Stability against breakup of an exciton on a neutral donor with hole mass 10 and electron masses 2 and 1 in a plane

Four point charges move in a continuous plane, with H = Σ pᵢ²/2mᵢ + Σᵢ<ⱼ qᵢqⱼ/rᵢⱼ and ħ = 1. Particles 1 to 4 have charges +1, +1, −1, −1 and masses ∞, 10, 2, 1. E is the bottom of the spectrum. Labels such as 13 name groups of particles. Is there a bound state, and by how much?

All bounds are rounded outwards (lower ones down, upper ones up), with T and the required −V rounded up. Percentages come from the printed numbers and, except the first trial function's, are rounded down.

By the HVZ theorem the continuum starts at the lowest breakup into two fragments. A trial energy proves binding only against lower bounds on those. A fragment with no attraction counts as 0, and a pair with attraction −g/r and ν = 1/mᵢ + 1/mⱼ has −2g²/ν. Triples are bounded below by a verified local energy (Barta) or by their pairs. Upper bounds come from Gaussians or from their own breakups. Rounded outwards:
13: g = 1, ν = 0.5, energy −4
14: g = 1, ν = 1, energy −2
23: g = 1, ν = 0.6, energy [−3.3334, −3.3333]
24: g = 1, ν = 1.1, energy [−1.8182, −1.8181]
123: [−4.5624, −4.5090], at least 12% below its pair 13
124: [−2.4238, −2.4027], at least 20% below its pair 14
134: [−4.0141, −4.0006], at least 0.015% below its pair 13
234: [−3.3463, −3.3352], at least 0.053% below its pair 23

The breakups are:
fragments | their charges | energy
13 + 24 | 0, 0 | [−5.8182, −5.8181]
14 + 23 | 0, 0 | [−5.3334, −5.3333]
123 + 4 | +1, −1 | [−4.5624, −4.5090]
134 + 2 | −1, +1 | [−4.0141, −4.0006]
234 + 1 | −1, +1 | [−3.3463, −3.3352]
124 + 3 | +1, −1 | [−2.4238, −2.4027]
12 + 34 | +2, −2 | 0
The lowest is 13 + 24.

A first trial function is exp(−Σ aᵢⱼrᵢⱼ²), with a₁₃ = 6.3, a₁₄ = 0.011, a₂₃ = 0.029, a₂₄ = 1.3 and the rest zero. Its kinetic energy is Σaν ≈ (6.3 × 0.5 + 0.011 × 1 + 0.029 × 0.6 + 1.3 × 1.1) ≈ 4.61. Each ⟨1/r⟩ is √(2π/Ω), where Ω is the pair's resistance in a network of conductances aᵢⱼ: Ω₁₂ = 25.14, Ω₁₃ = 0.1585, Ω₁₄ = 25.48, Ω₂₃ = 25.07, Ω₂₄ = 0.7645, Ω₃₄ = 25.41. The potential energy is 0.4999 − 6.296 − 0.4966 − 0.5006 − 2.867 + 0.4973 ≈ −9.16. The total, about −4.55, is 22% short of −5.8182.

Sums of such Gaussians, with every aᵢⱼ locally optimized as a random search adds terms, under a growing cap on their widths, give in ball arithmetic the upper bounds U. Margins are relative, and rounded down.
Gaussians | U | margin below −5.8182 | seconds
1 | −4.56 | −21.7% | 0.05
3 | −5.50 | −5.47% | 0.2
8 | −6.20 | 6.56% | 0.5
20 | −6.5083 | 11.8% | 1.1
60 | −6.5840 | 13.1% | 2.6
200 | −6.5936 | 13.3% | 8.5

U first passes −5.8182 with eight Gaussians. The system is bound, by at least 0.775. A separate splitting of H into triples gives E ≥ −8.400, so the binding energy is at most 2.59.

In the last trial state (⟨1/r⟩ is rounded so as to raise the energy, and ⟨r⟩ is uncertified):
pairs | qᵢqⱼ | ⟨1/r⟩ | ⟨r⟩ | ⟨r⟩ of the pair alone
12 | +1 | 2.9580 | 0.426 | –
13 | −1 | 6.7309 | 0.301 | 0.250
14 | −1 | 3.4179 | 0.555 | 0.500
23 | −1 | 5.0597 | 0.386 | 0.300
24 | −1 | 3.4550 | 0.550 | 0.550
34 | +1 | 2.5185 | 0.639 | –
Its potential energy is thus V ≤ −13.187, and its kinetic energy is found to be T ≤ 6.3676/m₂ + 7.8180/m₃ + 2.0480/m₄. For other masses the same state, best dilated, gives E ≤ −V²/(4T). That proves binding if it's below each breakup whose fragments don't have opposite charges, since a 1/r tail binds any that do. For example:
change | T | E ≤ | those breakups ≥ | verdict
m₂ × 0.5 | 7.2306 | −6.012 | −5.667 (13 + 24) | bound
m₂ × 0.9 | 6.6646 | −6.523 | −5.800 (13 + 24) | bound
m₂ × 1.1 | 6.5359 | −6.651 | −5.834 (13 + 24) | bound
m₂ × 2 | 6.2754 | −6.927 | −5.905 (13 + 24) | bound
m₃ × 0.5 | 10.503 | −4.139 | −3.819 (13 + 24) | bound
m₃ × 0.9 | 7.0281 | −6.185 | −5.419 (13 + 24) | bound
m₃ × 1.1 | 6.2384 | −6.968 | −6.219 (13 + 24) | bound
m₃ × 2 | 4.6393 | −9.370 | −9.819 (13 + 24) | undecided
m₄ × 0.5 | 8.6418 | −5.030 | −4.953 (13 + 24) | bound
m₄ × 0.9 | 6.8214 | −6.373 | −5.652 (13 + 24) | bound
m₄ × 1.1 | 6.4076 | −6.784 | −5.982 (13 + 24) | bound
m₄ × 2 | 5.5698 | −7.805 | −7.334 (13 + 24) | bound
At the original masses it's enough that −V ≥ 12.388 > √(4 × 6.5938 × 5.8182). The repulsions add up to at most 5.477 and can only raise thresholds, so they could all be 14% stronger.